Bose–Hubbard model on the two-leg ladder at filling 3/2

Each site of the infinite two-leg ladder holds any number of bosons, n = b†b. A site has 2 leg bonds and 1 rung bond.
H = −Σ_leg K_ij − 2 Σ_rung K_ij + Σ u_i, with K_ij = b_i†b_j + h.c. and u = 3n(n − 1).
Bound e, the lowest energy per site at mean density ⟨n⟩ = 3/2.

Bounds and percentage ranges are rounded outwards (lower ends down, upper ends up). Gaps and other percentages come from the printed numbers.

Anderson's bound writes H as a sum of overlapping cluster Hamiltonians h, each at least its lowest level. A chemical potential handles the density: replacing u by v = u − 1.4n shifts e by −2.1. Each h conserves N = Σ n, so small N can be diagonalized (levels at or near the minimum are rounded down, to certified floors). For the tail of large N, h is bounded by a sum of one-site floors, since ±K_ij ≤ n_i + n_j.
A leg bond has h = −K₁₂ + ¼(v₁ + v₂). On |2, 1⟩, |3, 0⟩ (symmetrized) it is [−1.55, −√3; −√3, 3.45]. For N = 0…4 the lowest levels are 0, −1.35, −2.086, −2.0914, −1.377. For whole n the floor is 0.75n² − 2.1n ≥ 2n − 5.55 on each end, so h ≥ 2N − 11.1, which is at least −1.1 from N = 5 on.
A rung bond has 2 times the h of a leg bond.
So e ≥ 2.1 − 2.0914 + 1/2 × (−4.1828) ≥ −2.083.

For the star of bonds around a site, let h be 0.61u − 2.11n at the centre, plus the mean of 0.17u − 0.07n − K over its 2 leg neighbours, plus 0.22u − 0.44n − K for its rung neighbour. For N = 0…10 the lowest levels are 0, −2.732, −4.044, −4.794, −5.248, −5.4706, −5.469, −5.253, −4.825, −4.188, −3.344. For whole n the floor is 1.83n² − 5.94n ≥ n − 6.56 on the centre, 0.255n² − 0.79n ≥ n − 3.08 on each of 2 tips and 0.66n² − 2.1n ≥ n − 3.56 on one tip, so h ≥ N − 16.28, which is at least −5.28 from N = 11 on. The stars add up to H with u replaced by u − 2.62n, so e ≥ 3.93 − 5.4706 ≥ −1.541.

Trial states bound e from above. The best Gutzwiller product of one-site states that was found has probabilities P(0), P(1), … ≈ 0.075, 0.448, 0.386, 0.084, 0.007, <0.001, … with |⟨b⟩| = 1.13. From its unrounded amplitudes, on-site energy 4.089 and hopping −5.146 give e ≤ −1.057. Products of clusters of 2 sites, holding all the rung bonds, give −1.166. Matrix-product states of bond dimension 2, 4, 8 and 12 give −1.242, −1.286, −1.296 and −1.298.

In the table, a cluster's bonds first have equal weights within a class, each with its share of its ends. Then each u, n and bond gets its own weight. The chemical potential is optimized for every entry. Sectors up to the listed N are certified one by one, on symmetric states, which hold the lowest level by Perron–Frobenius. A double star is a bond and every bond that touches it. 'With all neighbours' adds every adjacent site, and all bonds among them. Gaps from the reweighted bounds to −1.298 are relative to T = 5.24, the size of the hopping energy in the matrix-product state.
clusters | sites | N ≤ | states in the largest sector | e ≥ (equal) | e ≥ (reweighted) | gap | seconds
bonds | 2, 2 | 24 | 13 | −2.083 | −2.083 | 15% | 0.2
stars | 4 | 10 | 161 | −1.556 | −1.540 | 4.6% | 0.3
4-rings | 4 | 10 | 76 | −1.563 | −1.563 | 5.1% | 0.08
double stars | 6, 6 | 18 | 16852 | −1.458 | −1.424 | 2.4% | 8
two 4-rings on one bond | 6 | 18 | 8536 | −1.436 | −1.414 | 2.2% | 2
bonds with all neighbours | 6, 6 | 18 | 16852 | −1.439 | −1.414 | 2.2% | 8

Once averaged over the lattice's symmetries, a state has the same ⟨n⟩, ⟨u⟩ and ⟨K⟩ throughout each class, and reweighting exploits that. The optimum of the equally weighted two 4-rings on one bond has these uncertified averages:
part | averages | its best share of the class's u or K
α: 4 sites of degree 2 | ⟨n⟩ = 1.50, ⟨u⟩ = 3.842 | 0.33
β: 2 sites of degree 3 | ⟨n⟩ = 1.50, ⟨u⟩ = 3.923 | 0.67
4 leg bonds α–β | ⟨K⟩ = 2.61 | 1.00
2 rung bonds α–α | ⟨K⟩ = 2.72 | 0.25
1 rung bond β–β | ⟨K⟩ = 2.66 | 0.75
After reweighting, ⟨u⟩ = 3.890 on sites, ⟨K⟩ = 2.60 on leg bonds and ⟨K⟩ = 2.70 on rung bonds. Leaving the weights of n, of u or of the bonds unoptimized gives −1.428, −1.435 or −1.435. With all weights free, also making equivalent sites agree on every P(n) up to n = 5 adds nothing visible. At the reweighted optimum (−1.414) the 6-site cluster has N = 9, and P(n) ≈ 0.064, 0.453, 0.406, 0.073, 0.004, <0.001, … on a site of degree 3, against 0.067, 0.452, 0.401, 0.076, 0.004, <0.001, … in the matrix-product state. Thus −1.414 ≤ e ≤ −1.298, and the Gutzwiller bound is too high by 4.5% to 6.9% of T.

With the hopping scaled by s, using reweighted stars:
s | e ≥ | Gutzwiller e ≤ | its largest |⟨b⟩|
1/4 | 2.128 | 2.323 | 0.92
1/2 | 1.017 | 1.346 | 1.04
3/4 | −0.224 | 0.195 | 1.10
5/4 | −2.902 | −2.369 | 1.16
3/2 | −4.296 | −3.721 | 1.17
2 | −7.140 | −6.502 | 1.19
As e is concave in s, the true hopping energy at s = 1 is at least (−7.14 + 1.298)/1 = −5.842 and at most (−1.298 − 1.017)/0.5 = −4.63.